Replacing the long-range repulsion in a 12-dot piece of the square lattice by a short-range lower bound

The dots, with one orbital each, lie on a square grid:

 1   2
 3   4   5   6
     7       8
     9  10  11  12

The 13 nearest-neighbour bonds are 1–2, 3–4–5–6, 9–10–11–12, 1–3, 2–4, 4–7, 6–8, 7–9 and 8–11. The Hamiltonian is H = −t Σ hᵢⱼ + U Σ nᵢ↑nᵢ↓ + Σ Vᵢⱼnᵢnⱼ, where hᵢⱼ = Σσ (c†ᵢσ cⱼσ + h.c.) hops along a bond. Here t = 1 and U = 8, so energies are in units of t. The last sum has each pair of dots once. At r spacings apart, Vᵢⱼ is 4/r rounded to 0.01.

E₀ is the lowest energy of this finite extended Hubbard model with four electrons. How much of the repulsion can a short-range model keep, while staying below it as an operator?

Bounds are rounded outwards (lower ones down, upper ones up), and the uniform repulsion W is rounded down. Errors come from the printed numbers.

Up to one-body terms the repulsion is ½Σᵢⱼ Vᵢⱼnᵢnⱼ, with Vᵢᵢ = U. Some of its rows are:
dot 1: 8.00, 4.00, 4.00, 2.83, 1.79, 1.26, 1.79, 1.11, 1.26, 1.11, 0.94, 0.80
dot 2: 4.00, 8.00, 2.83, 4.00, 2.83, 1.79, 2.00, 1.41, 1.33, 1.26, 1.11, 0.94
dot 3: 4.00, 2.83, 8.00, 4.00, 2.00, 1.33, 2.83, 1.26, 1.79, 1.41, 1.11, 0.89
dot 4: 2.83, 4.00, 4.00, 8.00, 4.00, 2.00, 4.00, 1.79, 2.00, 1.79, 1.41, 1.11
dot 5: 1.79, 2.83, 2.00, 4.00, 8.00, 4.00, 2.83, 2.83, 1.79, 2.00, 1.79, 1.41
dot 6: 1.26, 1.79, 1.33, 2.00, 4.00, 8.00, 1.79, 4.00, 1.41, 1.79, 2.00, 1.79

Put xᵢ = nᵢ − ρᵢ, with ρ = (0.52, 0.23, 0.24, 0.17, 0.27, 0.5, 0.16, 0.11, 0.62, 0.22, 0.31, 0.65) rounded from the density of H's numerical ground state, so that Σxᵢ = 0; all eigenvalues below are on such neutral vectors. If V − W is positive semidefinite on them, dropping ½x·(V − W)x can only lower the energy. This is Onsager's argument, and it leaves the repulsion W and a one-body potential. The simpler model's ground state, tried in the full H, also gives an upper bound. A uniform on-site W can be as large as V's least eigenvalue, 2.503, whose charge pattern is (0.27, −0.33, −0.33, 0.65, −0.28, 0.21, −0.28, −0.09, 0.21, −0.11, 0.14, −0.05). With W = 2.5, the dropped term's mean in H's numerical ground state is spread over V's eigenvectors as follows.

eigenvalue v | ⟨x²⟩ along it | ½(v − 2.5)⟨x²⟩
2.503 | 0.2457 | 0.0004
2.802 | 0.3246 | 0.049
3.130 | 0.3129 | 0.099
3.430 | 0.3296 | 0.153
4.058 | 0.1809 | 0.141
4.752 | 0.3158 | 0.356
5.276 | 0.2171 | 0.301
5.782 | 0.1933 | 0.317
8.382 | 0.0812 | 0.239
9.668 | 0.0559 | 0.200
14.016 | 0.0448 | 0.258

A small semidefinite program then chooses, for each of three ranges, a W that is positive semidefinite on neutral vectors and makes that mean nearly least, and V − W ⪰ 0 is checked exactly after rounding. The longest-ranged W is not shown. The table has each entry where some W isn't 0.

dot or pair | V | W on-site | W up to one bond
1 | 8.00 | 2.71 | 5.47
2 | 8.00 | 3.64 | 4.02
3 | 8.00 | 3.40 | 5.02
4 | 8.00 | 0.68 | 4.39
5 | 8.00 | 3.40 | 4.15
6 | 8.00 | 3.00 | 5.85
7 | 8.00 | 3.39 | 3.00
8 | 8.00 | 3.05 | 3.57
9 | 8.00 | 2.67 | 5.08
10 | 8.00 | 3.02 | 4.84
11 | 8.00 | 1.42 | 5.09
12 | 8.00 | 5.29 | 5.71
1–2 | 4.00 | 0 | 1.01
1–3 | 4.00 | 0 | 1.50
2–4 | 4.00 | 0 | 0.41
3–4 | 4.00 | 0 | 1.05
4–5 | 4.00 | 0 | 0.93
4–7 | 4.00 | 0 | 1.12
5–6 | 4.00 | 0 | 1.50
6–8 | 4.00 | 0 | 1.27
7–9 | 4.00 | 0 | 0.64
8–11 | 4.00 | 0 | 0.87
9–10 | 4.00 | 0 | 1.29
10–11 | 4.00 | 0 | 1.35
11–12 | 4.00 | 0 | 1.57

Each interacting model's energy is certified by Cholesky factorization in every spin sector, in about 2.4 s. The best determinant found, which breaks spin symmetry with |n↑ − n↓| up to 0.67, gives 3.613, which is 0.117 above the last row's upper bound. Errors are measured from that bound, as shares of this correlation energy.

W | largest eigenvalue of V − W | dropped term's mean in H's state | Σ⟨nᵢ↑nᵢ↓⟩ in the simpler model | E₀ ≥ | E₀ ≤ | lower bound's error
none (Hartree) | 14.02 | 4.991 | 0.43 | −4.550 | 6.000 | 6877%
uniform on-site | 11.52 | 2.113 | 0.17 | 0.118 | 4.565 | 2887%
on-site | 11.31 | 1.540 | 0.20 | 0.652 | 4.607 | 2431%
up to one bond | 7.12 | 0.554 | 0.06 | 2.766 | 3.807 | 624%
up to two bonds | 4.28 | 0.245 | 0.03 | 3.213 | 3.554 | 242%
all of V | 0.00 | 0.000 | 0.02 | 3.495 | 3.496 | –

A lower bound loses the dropped mean plus whatever the simpler model gains by relaxing: in the row “on-site”, 1.540 + 1.304 = 2.844. Cutting V off in the fluctuations x, while keeping the one-body potential, isn't safe. Taking U alone or U and the bonds' Vᵢⱼ as W leaves least eigenvalues of −5.50 and −4.96 in V − W, and gives energies of about 7.107 and 3.844, both above E₀.